Inner projections for a two-electron quantum dot

Two electrons in ℝ² have H = ½(p₁² + p₂² + r₁² + r₂²) + V in oscillator units, with V = 5/r at distance r. In effective atomic units that is ω = 1/25. E is the second level with relative angular momentum 1 (a triplet) and an unexcited centre of mass.

Bounds are rounded outwards (lower ones down, upper ones up). Gaps come from the printed numbers.

Write the state as f(r) times the free r exp(−r²/4). On f, H = 3 + K + V, and means ⟨…⟩ have the weight r³ exp(−r²/2). Here Krᵏ = k rᵏ − k(k + 2) rᵏ⁻², so Kr = −3/r + r, Kr² = −8 + 2r² and Kr³ = −15r + 3r³. Its levels are 0, 2, 4, 6, 8, … ⟨Krᵏ⟩ = 0 and ⟨r⟩ = μ = (3/2)√(π/2) ≈ 1.879971 give ⟨r⁻¹⟩ = (1/3)μ, ⟨r²⟩ = 4, ⟨r³⟩ = 5μ, ⟨r⁴⟩ = 24, ⟨r⁵⟩ = 35μ, ⟨r⁶⟩ = 192 and ⟨r⁷⟩ = 315μ.

Schwarz's inequality gives V ≥ |g⟩⟨g|/⟨g²/V⟩ for any g. Choosing g = (K − ε)f makes this weaker repulsion solvable: it lifts as many of K's levels above ε as the quadratic form G = ⟨fg⟩ + ⟨g²/V⟩ has negative directions. Try f = 1 − (1/4)r², with Kf = 2 − (1/2)r² and 1/V = r/5:
⟨f²⟩ = ⟨1 − (1/2)r² + (1/16)r⁴⟩ = 1 − 2 + 3/2 = 1/2
⟨rf²⟩ = ⟨r − (1/2)r³ + (1/16)r⁵⟩ = μ − (5/2)μ + (35/16)μ = (11/16)μ.
So G ≈ 0.25850(ε − 2)² − 0.50000(ε − 2), negative from 2.000 to 3.934. Hence E − 3 ≥ 3.934.

At ε = 4.383, two of three levels must be lifted:
f = 1 + 1.14r − 1.48r² + 0.313r³
g = −3.42/r + 7.457 − 8.55162r + 3.52684r² − 0.432879r³
⟨fg⟩ ≈ −0.4284
⟨g²/V⟩ ≈ 0.3065;
f = 1 − 1.42r + 4.45r² − 1.53r³
g = 4.26/r − 39.983 + 27.75386r − 10.60435r² + 2.11599r³
⟨fg⟩ ≈ ⟨4.26/r − 46.0322 + 103.48672r − 234.45698r² + 201.85283r³ − 92.657469r⁴ + 25.640811r⁵ − 3.2374647r⁶⟩ ≈ −47.4839
⟨g²/V⟩ ≈ ⟨3.62952/r − 68.131032 + 367.02064r − 461.94285r² + 327.25849r³ − 151.56611r⁴ + 45.981204r⁵ − 8.9754794r⁶ + 0.89548274r⁷⟩ ≈ 47.4779.
G ≈ [[−0.1219, 0.00108], [0.00108, −0.0060]] is negative definite, so E − 3 ≥ 4.383. Bazley's projection on 2, 3, 4, 8 and 16 of K's eigenfunctions gives 4.000, 4.3853, 4.3868, 4.3907 and 4.39231.

Building f from the first n of 1, r, r², …, with Rayleigh–Ritz in the same, encloses E − 3. Gaps are relative to V's shift of this level, about 2.39.
n | lower | upper | gap | time
3 | 3.99 | 4.58 | 25% | 10 ms
4 | 4.383 | 4.399 | 0.67% | 20 ms
6 | 4.393138265 | 4.393138337 | 3.0×10⁻⁶% | 50 ms
So 7.393138265 ≤ E ≤ 7.393138337.